A gap from dropping squares of the density: 6 electrons in 5 orbitals of the cation C[CH+]Cl with its C2–Cl bond stretched to 2.10 Å

The cation C₂H₄Cl⁺ (SMILES C[CH+]Cl, with its heavy atoms numbered from the left), with its C2–Cl bond stretched from 1.62 to 2.10 Å. Bond lengths in Å: C2–H7 1.09. We keep 6 electrons in 5 localized RHF/cc-pVDZ orbitals, and freeze the other 26. Filled in the mean field: 1 = σ(C2–H7), 2 = σ(C2–Cl), 3 = p(Cl). Empty: 4 = σ*(C2–Cl), 5 = σ*(C2–H7).
H = Σ h_pq E_pq + ½ Σ (pq|rs) (E_pq E_rs − δ_qr E_ps), where E_pq = a†_p↑ a_q↑ + a†_p↓ a_q↓. It is defined by these rounded integrals, in millihartree, with h_pq = h_qp and (pq|rs) = (qp|rs) = (rs|pq). Any others are small, and are set to zero.
h11 = −2934, h22 = −2866, h33 = −2397, h44 = −2437, h55 = −1939, h12 = −119, h13 = −18, h14 = −67, h15 = −211, h23 = −13, h24 = −83, h25 = −9, h34 = 3, h35 = −2, h45 = −66
(11|11) = 731, (11|22) = 371, (11|33) = 212, (11|44) = 377, (11|55) = 646, (22|22) = 531, (22|33) = 384, (22|44) = 486, (22|55) = 349, (33|33) = 535, (33|44) = 386, (33|55) = 204, (44|44) = 484, (44|55) = 354, (55|55) = 641
(12|12) = 20, (13|13) = 1, (14|14) = 23, (15|15) = 150, (23|23) = 18, (24|24) = 148, (25|25) = 17, (34|34) = 18, (35|35) = 1, (45|45) = 18
(11|12) = −13, (11|13) = −10, (11|14) = −11, (11|15) = 30, (11|23) = 10, (11|24) = 130, (11|25) = 31, (11|35) = 11, (11|45) = −1, (22|12) = 32, (22|13) = 5, (22|14) = 28, (22|15) = 72, (22|23) = −1, (22|24) = 34, (22|25) = −11, (22|35) = 1, (33|12) = 13, (33|13) = 5, (33|14) = 15, (33|15) = 22, (33|24) = −104, (33|25) = −12, (33|35) = −13, (33|45) = 9, (44|12) = 24, (44|13) = 2, (44|14) = 21, (44|15) = 81, (44|23) = −1, (44|24) = 33, (44|25) = −12, (44|35) = −2, (44|45) = −5, (55|12) = −18, (55|13) = −10, (55|14) = −13, (55|15) = −19, (55|23) = 7, (55|24) = 119, (55|25) = 30, (55|35) = 12, (55|45) = −4
(12|13) = 3, (12|14) = 20, (12|15) = 21, (12|23) = 3, (12|24) = 8, (12|25) = 5, (12|34) = −1, (12|35) = −1, (12|45) = 11, (13|14) = 2, (13|15) = 3, (13|24) = −2, (13|25) = −1, (13|45) = 1, (14|15) = 11, (14|23) = 1, (14|24) = 5, (14|25) = 8, (14|45) = 14, (15|23) = −2, (15|24) = 44, (15|25) = −19, (15|35) = −4, (15|45) = −12, (23|25) = 5, (23|34) = −17, (23|35) = −1, (23|45) = 4, (24|25) = 3, (24|35) = 8, (24|45) = −12, (25|35) = 1, (25|45) = 15, (34|35) = 1, (34|45) = −1

The aim is a proved window on the lowest singlet level, with a gap that comes from an operator below H whose levels can be written down. The exact low levels and their states were computed first, by diagonalization. No proof relies on them, but they were used to pose the problem, and help to choose where to start, which bounds to try or keep and when to stop. A ket such as |22ud0⟩ is the normalized, spin-adapted configuration with those occupations n1, n2, …, where u and d are single electrons that raise and lower the running spin by ½ (Condon–Shortley phases, creators in orbital order). Numbers are shown rounded, so 0.00 need not be exactly zero, and bounds are rounded outwards. Any number whose inputs aren't all shown comes from unrounded values, and a list of the lowest or largest may stop within a tie.

Setting up
E₁ ≤ E₂ ≤ … are the levels of H on the 50 singlet configurations of 6 electrons.
Measure energies from ⟨22200|H|22200⟩ = 2h11 + 2h22 + 2h33 + (11|11) + (22|22) + (33|33) + 4(11|22) + 4(11|33) + 4(22|33) − 2(12|12) − 2(13|13) − 2(23|23) = −2·2934 − 2·2866 − 2·2397 + 731 + 531 + 535 + 4·371 + 4·212 + 4·384 − 2·20 − 2 − 2·18 = −10807. The mean field of |22200⟩, F_pq = h_pq + Σ_r n_r [(pq|rr) − ½(pr|rq)], has F11 = −1058, F22 = −863, F33 = −689, F44 = −128, F55 = 291, F12 = −74, F13 = −16 and F45 = −65, with the rest at most 3 in size.
The lowest diagonal energies:
  |22200⟩ at 0
  ⟨22ud0|H|22ud0⟩ = F44 − F33 − (33|44) + 2(34|34) = −128 + 689 − 386 + 2·18 = 211 (p(Cl) → σ*(C2–Cl))
  ⟨2u2d0|H|2u2d0⟩ = F44 − F22 − (22|44) + 2(24|24) = −128 + 863 − 486 + 2·148 = 545 (σ(C2–Cl) → σ*(C2–Cl))
  |u22d0⟩ at 599

A trial state for E₁
Let ψ be the normalized lowest state in a trial space of selected configurations, with the mean μ (an upper bound), the residual r = (H − μ)ψ and the variance σ² = |r|². Select |22200⟩. Then μ = 0.0 and σ² = 53500. Adding a configuration f, with residual r and Δ = H_ff − μ, should lower μ by the second-order gain √(Δ²/4 + r²) − Δ/2 ≈ r²/Δ. Each addition cancels its share of σ², but brings new residuals.
Candidates to add:
  |20220⟩ (σ(C2–Cl)² → σ*(C2–Cl)²): r = 148, Δ = 837, gain 25, share 41%
  |uu2dd⟩: r = 62, Δ = 1420, gain 2.7, share 7%
  |ud2ud⟩: r = −52, Δ = 1158, gain 2.3, share 5%
  |02202⟩ (σ(C2–H7)² → σ*(C2–H7)²): r = 150, Δ = 1786, gain 13, share 42%
Add |20220⟩ and |02202⟩, the best two of these for μ. Then μ = −37.39 and σ² = 8520. If the first level is E and the second is at least β > μ, then ⟨(H − E)(H − β)⟩ ≥ 0 gives Temple's bound E ≥ μ − σ²/(β − μ), whose last term is the loss.

Dropping every square
For any occupations ν, put ρ_pp = n_p − ν_p and, for p < q, ρ_pq = E_pq + E_qp. With a and b running over these pairs, H = c + Σ u_a ρ_a + W, where W = ½ Σ (a|b) ρ_a ρ_b and u_pq = h_pq + Σ_r [ν_r (pq|rr) − ½(pr|rq)]. Any part of W with a positive definite matrix is a sum of squares and can be dropped, as in Onsager's argument.
Take ν from |22200⟩, so that u_pq = F_pq + ½ Σ_r (ν_r − 1)(pr|rq):
  u11 = −1058 + ½(731 + 20 + 1 − 23 − 150) = −768.5
  u22 = −863 + ½(20 + 531 + 18 − 148 − 17) = −661
  u33 = −689 + ½(1 + 18 + 535 − 18 − 1) = −421.5
  u44 = −128 + ½(23 + 148 + 18 − 484 − 18) = −284.5
  u55 = 291 + ½(150 + 17 + 1 − 18 − 641) = 45.5
  u12 = −57.5, u13 = −15, u14 = −6, u15 = 22, u23 = 3.5, u24 = −5.5, u25 = −6.5, u34 = 2, u35 = −7, u45 = −53
There W has the mean ½ Σ (pq|pq)⟨ρ_pq²⟩ = 23 + 150 + 148 + 17 + 18 + 1 = 357, so c = −357. The rounded matrix (a|b) is positive definite, by an exact check, once 1.5 is added to each (pq|pq) with p < q. As ρ_pq² ≤ 4, this shows that W ≥ −½·1.5·4·10 = −30. That leaves the one-electron operator 3315 + Σ u_pq E_pq. Rotating the orbitals to diagonalize u turns its diagonal into −794.3, −636.8, −420.9, −292.7 and 54.6. The lowest fillings in this sector:
  22200, one singlet: 3315 − 2·794.3 − 2·636.8 − 2·420.85 = −388.9
  22110, one singlet: −388.9 + 420.9 − 292.7 = −260.7
  22020, one singlet: −388.9 + 2·420.9 − 2·292.7 = −132.5
So E₁ ≥ −389 and E₂ ≥ −261. With β = −261, which isn't above μ, there's no bound yet.

Keeping squares within bonds
To keep more, split the orbitals into pieces, and keep back from W some squares within single pieces. Borrow ½ε ρ_pq² for each pair across pieces, with ε the least whole number that makes the rest positive definite given Σ ρ_pp = 0. For such a pair u ρ_pq − ½ε ρ_pq² ≥ −(|u| + ε) m, where m can be n_p + n_q, 2 or 4 − n_p − n_q, and we take these for ν_p + ν_q below, at and above 2. What remains is a sum of independent pieces, whose levels add.
The pieces are (1,5), (2,4) and orbital 3. With nothing kept, ε = 2 and level 2 is β = −358, with three electrons in (2,4) and one electron in orbital 3. Each round scans a grid of multiples for each square, and a grid of changes to all of them at once. Each row is the best of one scan.
Changing these multiples of squares, with any others as they were (a negative one is borrowed):
  35(ρ15 − 0.2(ρ55 − ρ11))²: ε = 2, β = −290
  20ρ24²: ε = 2, β = −338
  −100(ρ11 + ρ55)²: ε = 1, β = −347
  25(ρ22 + ρ44)²: ε = 2, β = −333
  50ρ33²: ε = 3, β = −319
  15(ρ15 − 0.2(ρ55 − ρ11))², 15ρ24², 10(ρ11 + ρ55)², 10(ρ22 + ρ44)² and 10ρ33²: ε = 2, β = −293
Keep 35(ρ15 − 0.2(ρ55 − ρ11))². Level 2 then has three electrons in (2,4) and one electron in orbital 3.
Changing these multiples of squares:
  30(ρ15 − 0.2(ρ55 − ρ11))²: ε = 2, β = −300
  15ρ24²: ε = 2, β = −275
  −100(ρ11 + ρ55)²: ε = 2, β = −290
  25(ρ22 + ρ44)²: ε = 2, β = −265
  25ρ33²: ε = 2, β = −265
  40(ρ15 − 0.2(ρ55 − ρ11))², 5ρ24², 10(ρ11 + ρ55)², 10(ρ22 + ρ44)² and 10ρ33²: ε = 4, β = −278
Keep 25(ρ22 + ρ44)². Level 2 then has three electrons in (2,4) and one electron in orbital 3.
Changing these multiples of squares:
  30(ρ15 − 0.2(ρ55 − ρ11))²: ε = 2, β = −275
  15ρ24²: ε = 2, β = −250
  −100(ρ11 + ρ55)²: ε = 2, β = −265
  10(ρ22 + ρ44)²: ε = 2, β = −280
  10ρ33²: ε = 3, β = −266
  40(ρ15 − 0.2(ρ55 − ρ11))² and 5ρ24²: ε = 7, β = −306
Keep 15ρ24². Level 2 then has three electrons in (2,4) and one electron in orbital 3. Another round finds nothing worth keeping.
Keeping 35(ρ15 − 0.2(ρ55 − ρ11))² + 15ρ24² + 25(ρ22 + ρ44)², an exact check allows ε = 2. The pairs across pieces take c to −416 and the u_pp to −692, −596, −399, −339.5 and −9.5. Each piece's levels, for 0, 1, 2, … electrons:
  (1,5): 1390; 728, 1422; singlets 66, 827, 1462 and triplet 688; 27, 721; −13
  (2,4): 1292; 636, 893; singlets 28, 316, 545 and triplet 256.5; −300, −43; −579
  orbital 3: 798; 399; 0
The lowest sums that can be a singlet:
  nothing excited: −416 + 66.3 + 28 + 0 = −321.7
  three electrons in (2,4) and one electron in orbital 3: −416 + 66.265 − 299.618 + 399 = −250.35
  four electrons in (2,4) and no electrons in orbital 3: −416 + 66.3 − 579 + 798 = −130.7
So E₁ ≥ −322 and E₂ ≥ −251. With β = −251, which isn't above μ, there's no bound yet.

Keeping the Coulomb terms
For a diagonal bound, keep back C = ½κ Σ (pp|qq) ρ_pp ρ_qq − ½η Σ ρ_pp² from W, and borrow ½ε ρ_pq² for each p < q, with ε large enough that the rest is positive definite given Σ ρ_pp = 0. Since ρ_pq is at most m = 2 − |n_p + n_q − 2| in size, H is at least the diagonal B = c + Σ u_pp ρ_pp + C − Σ |u_pq| m − ½ε Σ m². Scan 21 pairs of κ and η. With β for level 2 of B, these rows have the best pair and some others:
  κ = 0 and η = 0: ε = 1.5, β = −384.5
  κ = 0.5 and η = 0: ε = 34, β = −615
  κ = 0.8 and η = 0: ε = 307, β = −3868
  κ = 1 and η = 5: ε = 7759, β = −108176.5
  κ = 1 and η = 10: ε = 3817, β = −52998.5
  κ = 1 and η = 20: ε = 1847, β = −25438.5
  κ = 1 and η = 40: ε = 862.5, β = −11695.5
With κ = 0 and η = 0, an exact check allows ε = 1.5, and B is lowest in this sector for these occupations:
  22200, one singlet: −357 + 0 + 0 − 98 − 18 = −473
  22110, one singlet: −357 + 137 + 0 − 151 − 13.5 = −384.5
  22020, one singlet: −357 + 274 + 0 − 204 − 18 = −305
So E₁ ≥ −473 and E₂ ≥ −385. With β = −385, which isn't above μ, there's no bound yet.

Giving the squares back to the lowest configurations
On |22200⟩, |22ud0⟩, |22020⟩, |2u2d0⟩, |2ud20⟩, |u22d0⟩ and |22u0d⟩, B is −473, −384.5, −305, −191.5, −107.5, −80.5 and −42.5, whereas H_ff is 0, 211, 633, 545, 604, 599 and 778. On the rest, B ≥ 3. Of six such sets of lowest configurations that were tried, this one best combines a wide gap with a small matrix.
Let i and j run over a model space, and on the span of the other configurations let H be at least a diagonal matrix with entries b_f > e. Completing the square in their amplitudes folds them into the effective Hamiltonian M_ij = H_ij − Σ_f H_if H_fj/(b_f − e) (Löwdin's partitioning). As H − e has no more negative eigenvalues than M − e, and M falls as e rises, level k is at least the lesser of e and M's k-th eigenvalue.
Fold into |22200⟩, |22ud0⟩, |22020⟩, |2u2d0⟩, |2ud20⟩, |u22d0⟩ and |22u0d⟩, with b_f = B_f and e = −5. This e is a round value near the best one, which was found numerically. The largest terms:
  |220ud⟩: couplings 1.4, 11, −123, 1, 0, 0, 1; H_ff = 1287, b_f − e = 46.5
  |2uudd⟩: couplings −14, 11, 0, −4.9, −2.4, 0, −234; H_ff = 1268, b_f − e = 215
  |2udud⟩: couplings −8, 9.2, 8, 5.7, −109, −1.4, −180; H_ff = 1156, b_f − e = 215
  |20220⟩: couplings 148, 0, 18, −1.4, 2.8, −11, 0; H_ff = 837, b_f − e = 86
  |u2d20⟩: couplings 0, −6, −24, 0, 44, 1, −14; H_ff = 703, b_f − e = 8.5
  |u202d⟩: couplings 0, 0, 150, 0, −3, −1, 0; H_ff = 1611, b_f − e = 522.5
  |ud220⟩: couplings −7.1, −1, 0, 15, 20, 117, 0; H_ff = 985, b_f − e = 201.5
Then:
  M11 = 0 − 148²/86 − 150²/948 − 62²/489 − … = −297
  M22 = 211 − 150²/1146.5 − 58²/295 − 53²/295 − … = 156
  M33 = 633 − 123²/46.5 − 24²/8.5 − 150²/522.5 − … = 172
  M44 = 545 − 77²/244.5 − 59²/163.5 − 150²/1425.5 − … = 470
  M35 = 1 + 24·44/8.5 + 8·109/215 + 150·3/522.5 + … = 130
M's lower triangle:
  |22200⟩: −297
  |22ud0⟩: 2, 156
  |22020⟩: −9, 13.5, 172
  |2u2d0⟩: 1, −4, 27, 470
  |2ud20⟩: −8, −96.6, 129.8, 1, 281
  |u22d0⟩: 26, 16, 5, 72, −19, 499
  |22u0d⟩: −21, −61, −35, −0.5, −8, 1, 295
Its lowest eigenvalues are −299, 41, 144, 327 and 376. So E₂ ≥ −5. With β = −5, E₁ ≥ −37.39 − 8520/32.4 = −301.

Improving the trial state for E₁
Candidates to add:
  |22020⟩: r = 0.983·18 − 0.166·18 = 14.7, Δ = 670, gain 0.32, share 3%
  |202ud⟩: r = 0.17·95 + 0.983·4.2 = 20, Δ = 1324, gain 0.30, share 5%
  |uu2dd⟩ (σ(C2–H7) σ(C2–Cl) → σ*(C2–Cl) σ*(C2–H7)): r = 0.983·62 − 0.17·76 − 0.081·76 = 42, Δ = 1457, gain 1.2, share 21%
  |ud2ud⟩: r = −0.983·52 + 0.166·22 + 0.081·22 = −45.7, Δ = 1195, gain 1.7, share 24.5%
  |ud202⟩ (σ(C2–H7) σ(C2–Cl) → σ*(C2–H7)²): r = 0.983·26.87 + 0.081·110 = 35.3, Δ = 1749, gain 0.71, share 15%
  |02220⟩: r = 0.983·23 − 0.17·20 − 0.081·18 = 17.8, Δ = 1650, gain 0.19, share 4%
  |022ud⟩: r = 0.983·15.6 + 0.081·79 = 21.7, Δ = 1546, gain 0.30, share 6%
  |00222⟩ (σ(C2–H7)² σ(C2–Cl)² → σ*(C2–Cl)² σ*(C2–H7)²): r = −0.17·150 − 0.081·148 = −37, Δ = 2660, gain 0.51, share 16%
Add all but |22020⟩, |202ud⟩ and |022ud⟩, the best five of these for the window. Then μ = −41.4 and σ² = 1620. So E₁ ≥ −41.36 − 1624/36.36 = −87. Choosing by gain gives μ = −41.5, σ² = 1800, E₁ ≥ −91. Choosing by share gives μ = −41.4, σ² = 1670, E₁ ≥ −88. From here, aim for a window of at most 1 on E₁.
The largest |r| are 19 on |022ud⟩, 16 on |20202⟩ and 16 on |202ud⟩. Totals above each cut:
  above 10: five configurations, gain 0.98, share 77%
  above 5: 10 configurations, gain 1.2, share 94%
  above 3: 14 configurations, gain 1.2, share 99%
  above 1: 21 configurations, gain 1.3, share 99.8%
This step's goal is to bring the window on E₁ below 0.92. Of the cuts on |r| that were tried (10, 5 and 3), take the highest that meets the goal. Add all above 3, and then any whose new residuals are above it, which takes the trial space from eight to 27 configurations. Then μ = −42.67 and σ² = 21.8. So E₁ ≥ −42.671 − 21.82/37.67 = −43.26.

Result
So E₁ lies in [−43.26, −42.67], a window of 0.59. Diagonalization gives E₁ = −42.696 and E₂ = 131 (computed).
Temple's loss with each β, for the states with σ² = 8520 and 21.8:
  no squares kept, β = −261: no bound
  squares within bonds, β = −251: no bound
  Coulomb terms, β = −385: no bound
  folding, β = −5: 260 and 0.58
  the exact E₂, β = 131.4: 50.5 and 0.13

A second case: 6 electrons in 5 orbitals of the cation C[CH+]Cl

The cation C₂H₄Cl⁺ (SMILES C[CH+]Cl, with its heavy atoms numbered from the left). Bond lengths in Å: C2–Cl 1.62; C2–H7 1.09. We keep 6 electrons in 5 delocalized RHF/cc-pVDZ orbitals, named by their main parts, and freeze the other 26. Filled in the mean field: 1 = σ(C2–H7) + σ(C2–Cl), 2 = σ(C2–H7) − σ(C2–Cl), 3 = p(Cl). Empty: 4 = σ*(C2–Cl), 5 = σ*(C2–H7).
Now H has these integrals:
h11 = −3599, h22 = −3044, h33 = −2651, h44 = −2519, h55 = −2080, h12 = 106, h13 = −40, h14 = −138, h15 = −103, h23 = 17, h24 = −91, h25 = −206, h34 = 27, h35 = 31, h45 = 51
(11|11) = 651, (11|22) = 492, (11|33) = 417, (11|44) = 561, (11|55) = 445, (22|22) = 579, (22|33) = 322, (22|44) = 443, (22|55) = 566, (33|33) = 512, (33|44) = 414, (33|55) = 276, (44|44) = 531, (44|55) = 414, (55|55) = 616
(12|12) = 99, (13|13) = 26, (14|14) = 117, (15|15) = 28, (23|23) = 40, (24|24) = 43, (25|25) = 127, (34|34) = 23, (35|35) = 13, (45|45) = 41
(11|12) = −52, (11|13) = 18, (11|14) = 71, (11|15) = 31, (11|23) = −6, (11|24) = 26, (11|25) = 71, (11|34) = −11, (11|35) = −7, (11|45) = −17, (22|12) = 65, (22|13) = −25, (22|14) = 67, (22|15) = 6, (22|23) = −64, (22|24) = −32, (22|25) = 35, (22|34) = 14, (22|35) = 9, (22|45) = 25, (33|12) = −59, (33|13) = 23, (33|14) = −56, (33|15) = 21, (33|23) = 49, (33|24) = 52, (33|25) = 10, (33|34) = −17, (33|35) = −23, (33|45) = −30, (44|12) = −46, (44|13) = 11, (44|14) = 55, (44|15) = 27, (44|23) = 3, (44|24) = 22, (44|25) = 71, (44|34) = −8, (44|35) = −15, (44|45) = −26, (55|12) = 88, (55|13) = −25, (55|14) = 84, (55|15) = −10, (55|23) = −80, (55|24) = −57, (55|25) = 10, (55|34) = 15, (55|35) = 23, (55|45) = 44
(12|13) = −9, (12|14) = 31, (12|15) = 3, (12|23) = −49, (12|24) = −25, (12|25) = −19, (12|34) = 1, (12|35) = 13, (12|45) = 47, (13|14) = −9, (13|15) = 7, (13|23) = 1, (13|24) = 7, (13|25) = −1, (13|34) = −21, (13|45) = −4, (14|15) = 5, (14|23) = −27, (14|24) = −31, (14|25) = 55, (14|34) = 6, (14|45) = 10, (15|23) = 3, (15|24) = 21, (15|25) = 34, (15|34) = −6, (15|35) = −12, (23|24) = 26, (23|25) = 5, (23|34) = 3, (23|35) = −12, (23|45) = −23, (24|25) = 4, (24|34) = −5, (24|35) = −11, (24|45) = −6, (25|34) = −5, (25|35) = −31, (25|45) = −39, (34|45) = 1, (35|45) = 14

The aim is a proved window on the lowest singlet level, with a gap that comes from an operator below H whose levels can be written down. Again the exact levels and states were used to pose the problem, and help to choose where to start, which bounds to try or keep and when to stop.

Setting up
E₁ ≤ E₂ ≤ … are the levels of H on the 50 singlet configurations of 6 electrons.
Measure energies from ⟨22200|H|22200⟩ = 2h11 + 2h22 + 2h33 + (11|11) + (22|22) + (33|33) + 4(11|22) + 4(11|33) + 4(22|33) − 2(12|12) − 2(13|13) − 2(23|23) = −2·3599 − 2·3044 − 2·2651 + 651 + 579 + 512 + 4·492 + 4·417 + 4·322 − 2·99 − 2·26 − 2·40 = −12252. The mean field of |22200⟩ has F11 = −1255, F22 = −976, F33 = −727, F44 = 134 and F55 = 326, with the rest at most 2 in size.
The lowest diagonal energies:
  |22200⟩ at 0
  ⟨22ud0|H|22ud0⟩ = F44 − F33 − (33|44) + 2(34|34) = 134 + 727 − 414 + 2·23 = 493 (p(Cl) → σ*(C2–Cl))
  ⟨2u2d0|H|2u2d0⟩ = F44 − F22 − (22|44) + 2(24|24) = 134 + 976 − 443 + 2·43 = 753
  ⟨22u0d|H|22u0d⟩ = F55 − F33 − (33|55) + 2(35|35) = 326 + 727 − 276 + 2·13 = 803 (p(Cl) → σ*(C2–H7))

A trial state for E₁
Select |22200⟩. Then μ = 0.0 and σ² = 49600.
Candidates to add:
  |2ud02⟩: r = 44, Δ = 1789, gain 1.1, share 4%
  |20220⟩: r = 43, Δ = 1644, gain 1.1, share 4%
  |20202⟩: r = 127, Δ = 1789, gain 9.0, share 33%
  |ud220⟩: r = 44, Δ = 1773, gain 1.1, share 4%
  |uu2dd⟩: r = −59, Δ = 1914.5, gain 1.8, share 7%
  |ud2ud⟩: r = −76, Δ = 1879.5, gain 3.1, share 12%
  |ud202⟩: r = −48, Δ = 2223, gain 1.0, share 5%
  |02220⟩: r = 117, Δ = 1950, gain 7.0, share 28%
Add all but |20220⟩, |ud220⟩ and |uu2dd⟩, the best five of these for μ. Then μ = −21.97 and σ² = 8150. Choosing by gain gives μ = −21.0, σ² = 10000. Choosing by share gives μ = −21.4, σ² = 8800.

Dropping every square
Take ν from |22200⟩, so that u_pq = F_pq + ½ Σ_r (ν_r − 1)(pr|rq):
  u11 = −1255 + ½(651 + 99 + 26 − 117 − 28) = −939.5
  u22 = −976 + ½(99 + 579 + 40 − 43 − 127) = −702
  u33 = −727 + ½(26 + 40 + 512 − 23 − 13) = −456
  u44 = 134 + ½(117 + 43 + 23 − 531 − 41) = −60.5
  u55 = 326 + ½(28 + 127 + 13 − 41 − 616) = 81.5
  u12 = 5.5, u13 = −1, u14 = −14, u15 = 7, u23 = 5, u24 = 8.5, u25 = 11, u34 = −4, u35 = −17.5, u45 = −6.5
There W has the mean ½ Σ (pq|pq)⟨ρ_pq²⟩ = 117 + 28 + 43 + 127 + 23 + 13 = 351, so c = −351. The rounded matrix (a|b) is positive definite, by an exact check, once 1 is added to each (pq|pq) with p < q. As ρ_pq² ≤ 4, this shows that W ≥ −½·1·4·10 = −20. That leaves the one-electron operator 3824 + Σ u_pq E_pq. Rotating the orbitals to diagonalize u turns its diagonal into −939.9, −702.3, −456.5, −60.4 and 82.6. The lowest fillings in this sector:
  22200, one singlet: 3824 − 2·939.9 − 2·702.25 − 2·456.5 = −373.3
  22110, one singlet: −373.3 + 456.5 − 60.4 = 22.8
  22101, one singlet: −373.3 + 456.5 + 82.6 = 165.8
So E₁ ≥ −374 and E₂ ≥ 22. With β = 22, E₁ ≥ −21.97 − 8150/44.0 = −208.

Keeping the Coulomb terms
Scan 21 pairs of κ and η. With β for level 2 of B, these rows have the best pair and some others:
  κ = 0 and η = 0: ε = 1, β = −61
  κ = 0.5 and η = 0: ε = 118.5, β = −1065
  κ = 0.8 and η = 0: ε = 561, β = −7034
  κ = 1 and η = 5: ε = 10760, β = −149798.5
  κ = 1 and η = 10: ε = 5286, β = −73172.5
  κ = 1 and η = 20: ε = 2549, β = −34874.5
  κ = 1 and η = 40: ε = 1181, β = −15762.5
With κ = 0 and η = 0, an exact check allows ε = 1, and B is lowest in this sector for these occupations:
  22200, one singlet: −351 + 0 + 0 − 124 − 12 = −487
  22110, one singlet: −351 + 395.5 + 0 − 96.5 − 9 = −61
  22101, one singlet: −351 + 537.5 + 0 − 114.5 − 9 = 63
So E₁ ≥ −487 and E₂ ≥ −61. With β = −61, which isn't above μ, there's no bound yet.
Keeping squares within bonds was also tried, but no square gains enough to keep. Treating the lowest few configurations exactly was also tried, and gives β = 388 in the best try (computed), but the simpler bounds above are kept.

Improving the trial state for E₁
Candidates to add:
  |22020⟩: r = 0.994·23 − 0.060·26 = 21.3, Δ = 1177, gain 0.39, share 6%
  |22002⟩: r = 0.994·13 + 0.028·253 − 0.073·40 − 0.023·1.4 = 17, Δ = 2178, gain 0.13, share 4%
  |20220⟩: r = 0.994·43 − 0.060·99 + 0.042·73 − 0.073·41 = 37, Δ = 1666, gain 0.82, share 17%
  |u2d02⟩: r = 0.994·17 + 0.028·200 − 0.073·69 + 0.023·115 + … = 21, Δ = 2314, gain 0.19, share 5%
  |ud220⟩: r = 0.994·43.8 − 0.042·45 + 0.023·41 + 0.060·13 = 43.4, Δ = 1795, gain 1.05, share 23%
  |uu2dd⟩: r = −0.994·59 + 0.073·95 + 0.042·150 + 0.060·95 + … = −39.5, Δ = 1936, gain 0.81, share 19%
  |02202⟩: r = 0.994·28 − 0.073·99 + 0.023·274 + 0.042·73 + … = 27, Δ = 2727, gain 0.27, share 9%
  |00222⟩: r = −0.073·117 − 0.060·127 − 0.042·76 − 0.023·44 = −20, Δ = 3695, gain 0.11, share 5%
Add all but |22020⟩ and |22002⟩, the best six of these for the window. Then μ = −25.6 and σ² = 1690. So E₁ ≥ −25.57 − 1685/47.6 = −61.0. Choosing by gain gives μ = −25.8, σ² = 1842, E₁ ≥ −64.4. From here, aim for a window of at most 1 on E₁.
The largest |r| are 20 on |22020⟩, 18 on |22002⟩ and 16 on |2udud⟩. Totals above each cut:
  above 10: five configurations, gain 0.83, share 74%
  above 5: 11 configurations, gain 1.0, share 94%
  above 3: 14 configurations, gain 1.1, share 97%
  above 1: 25 configurations, gain 1.1, share 99.6%
This step's goal is to bring the window on E₁ below 0.92. Of the cuts on |r| that were tried (20, 10, 5, 3 and 2), take the highest that meets the goal. Add all above 2, and then any whose new residuals are above it, which takes the trial space from 12 to 38 configurations. Then μ = −26.718 and σ² = 7.87. So E₁ ≥ −26.718 − 7.87/48.7 = −26.880.

Result
So E₁ lies in [−26.88, −26.718], a window of 0.162. Diagonalization gives E₁ = −26.7215 and E₂ = 447 (computed).
Temple's loss with each β, for the states with σ² = 8150 and 7.87:
  no squares kept, β = 22: 190 and 0.16
  Coulomb terms, β = −61: no bound
  the exact E₂, β = 447: 17 and 0.017